Building the Kantorovich potential of seven electrons on 13 sites of a square lattice

A finite lattice model has seven electrons, at most one per site. The sites are A (0,0), B (1,0), C (2,0), D (0,1), E (2,1), F (3,1), G (1,2), H (2,2), J (3,2), K (4,2), L (1,3), M (2,3), P (1,4):

  A B C
  D   E F
    G H J K
    L M
    P

The gate-screened pair energy 100(1/r − 1/√(r² + 16)) is rounded to w = 76, 47, 28, 23, 15, 13, 12, 9, 7, 7, 6 at squared distances r² = 1, 2, 4, 5, 8, 9, 10, 13, 16, 17, 20. The mean occupations are ρ = A 0.2, B 0.2, C 0.4, D 0.2, E 0.6, F 0.6, G 0.8, H 0.8, J 0.8, K 0.4, L 0.8, M 0.8, P 0.4. A plan is a mixture of configurations (lists of occupied sites) with these means, and V is the least mean repulsion of any plan. No quantum state with these occupations has less.

The pair energies are
   B  C  D  E  F  G  H  J  K  L  M  P
A 76 28 76 23 12 23 15  9  6 12  9  7
B    76 47 47 23 28 23 15  9 13 12  7
C       23 76 47 23 28 23 15 12 13  7
D          28 13 47 23 12  7 23 15 12
E             76 47 76 47 23 23 28 12
F                23 47 76 47 15 23  9
G                   76 28 13 76 47 28
H                      76 28 47 76 23
J                         76 23 47 15
K                            12 23  9
L                               76 76
M                                  47

Given any potential u on the sites, call a configuration's repulsion minus its sum of u its net energy. If c is the lowest of the 1716 net energies, averaging gives V ≥ c + Σ u_i ρ_i. Start from the Fermi–Amaldi potential, 6/7 of Σ_{j≠i} w_ij ρ_j, rounded: u = A 105, B 151, C 160, D 139, E 245, F 209, G 230, H 289, J 228, K 152, L 214, M 230, P 150. The lowest is BDFHKMP, with c = 523 − 151 − 139 − 209 − 289 − 152 − 230 − 150 = −797, so V ≥ −797 + 1489 = 692.

If every lowest configuration has at most k electrons in a set S, but ρ(S) > k, raising u on S by δ gains δ(ρ(S) − k), until a fuller configuration ties. Each step scans many sets for an S with a large gain. It lists the configurations that are lowest, then one that ties with them soonest and its present net energy.
1. S = EHJLM has ρ = 3.8 but gets 2 from BDFHKMP. BDFHKLM has 3 there, at 602 − 151 − 139 − 209 − 289 − 152 − 214 − 230 = −782, so δ = 15. Now u = (105, 151, 160, 139, 260, 209, 230, 304, 243, 152, 229, 245, 150), c = −827, V ≥ 719.
2. S = GHJLM has ρ = 4 but gets at most 3 from BDFHKLM, BDFHKMP. BEGJKLM has 4 there, at 713 − 151 − 260 − 230 − 243 − 152 − 229 − 245 = −797, so δ = 30. Now u = (105, 151, 160, 139, 260, 209, 260, 334, 273, 152, 259, 275, 150), c = −917, V ≥ 749.
3. S = CEFGHJKLMP has ρ = 6.4 but gets at most 6 from BDFHKLM, BEGJKLM. CEGJKLM has 7 there, at 751 − 160 − 260 − 260 − 273 − 152 − 259 − 275 = −888, so δ = 29. Now u = (105, 151, 189, 139, 289, 238, 289, 363, 302, 181, 288, 304, 179), c = −1091, V ≥ 760.6.
4. S = EFGHJL has ρ = 4.4 but gets at most 4 from BEGJKLM, CEGJKLM, CFGHKMP. AEFGJLM has 5 there, at 743 − 105 − 289 − 238 − 289 − 302 − 288 − 304 = −1072, so δ = 19. Now u = (105, 151, 189, 139, 308, 257, 308, 382, 321, 181, 307, 304, 179), c = −1167, V ≥ 768.2.
5. S = EHMP has ρ = 2.6 but gets 2 from AEFGJLM, BEGJKLM, CEGJKLM. CFGHJMP has 3 there, at 782 − 189 − 257 − 308 − 382 − 321 − 304 − 179 = −1158, so δ = 9. Now u = (105, 151, 189, 139, 317, 257, 308, 391, 321, 181, 307, 313, 188), c = −1185, V ≥ 773.6.
6. S = EFHK has ρ = 2.4 but gets 2 from AEFGJLM, BEGJKLM, CEGJKLM, CFGHJMP. BEHJKLM has 3 there, at 800 − 151 − 317 − 391 − 321 − 181 − 307 − 313 = −1181, so δ = 4. Now u = (105, 151, 189, 139, 321, 261, 308, 395, 321, 185, 307, 313, 188), c = −1193, V ≥ 775.2.
7. S = DGHL has ρ = 2.6 but gets 2 from AEFGJLM, BEGJKLM, BEHJKLM, CEGJKLM, CFGHJMP. CFGHJLM has 3 there, at 902 − 189 − 261 − 308 − 395 − 321 − 307 − 313 = −1192, so δ = 1. Now u = (105, 151, 189, 140, 321, 261, 309, 396, 321, 185, 308, 313, 188), c = −1195, V ≥ 775.8.
8. S = ABDGHLP has ρ = 3.4 but gets at most 3 from AEFGJLM, BEGJKLM, BEHJKLM, CEGJKLM, CFGHJLM, CFGHJMP, DEFHKLM, DEHJKLM. AEGHJMP has 4 there, at 759 − 105 − 321 − 309 − 396 − 321 − 313 − 188 = −1194, so δ = 1. Now u = (106, 152, 189, 141, 321, 261, 310, 397, 321, 185, 309, 313, 189), c = −1198, V ≥ 776.2.

The lowest configurations can now be mixed into ρ, and such a plan attains the bound:
probability | configuration | repulsion | sum of u
0.2 | AEGHJMP | 759 | 1957
0.2 | BEGJKLM | 713 | 1911
0.2 | CFGHJLM | 902 | 2100
0.2 | CFGHJLP | 778 | 1976
0.2 | DEFHKLM | 729 | 1927
Hence V = 0.2·759 + 0.2·713 + 0.2·902 + 0.2·778 + 0.2·729 = 776.2, which is 92.88 below the mean field, Σ_{i<j} w_ij ρ_i ρ_j = 869.08. Relative to that 92.88, the gap was 91% initially, 29% after step 2, 8.6% after step 4, 1.1% after step 6 and 0.43% after step 7.

A state with this density exceeds V by its mean net energy above c. The next configurations are AEHJKLM (1 above), CEGHJMP (1 above), CEGJKLM (1 above), CFGHKLM (1 above), CDEHJLM (2 above) and AEFHKLM (3 above), which ties with one other. So any state with this density, quantum or classical, whose repulsion is at most 776.3 has at least 90% of its probability on the eleven lowest ones.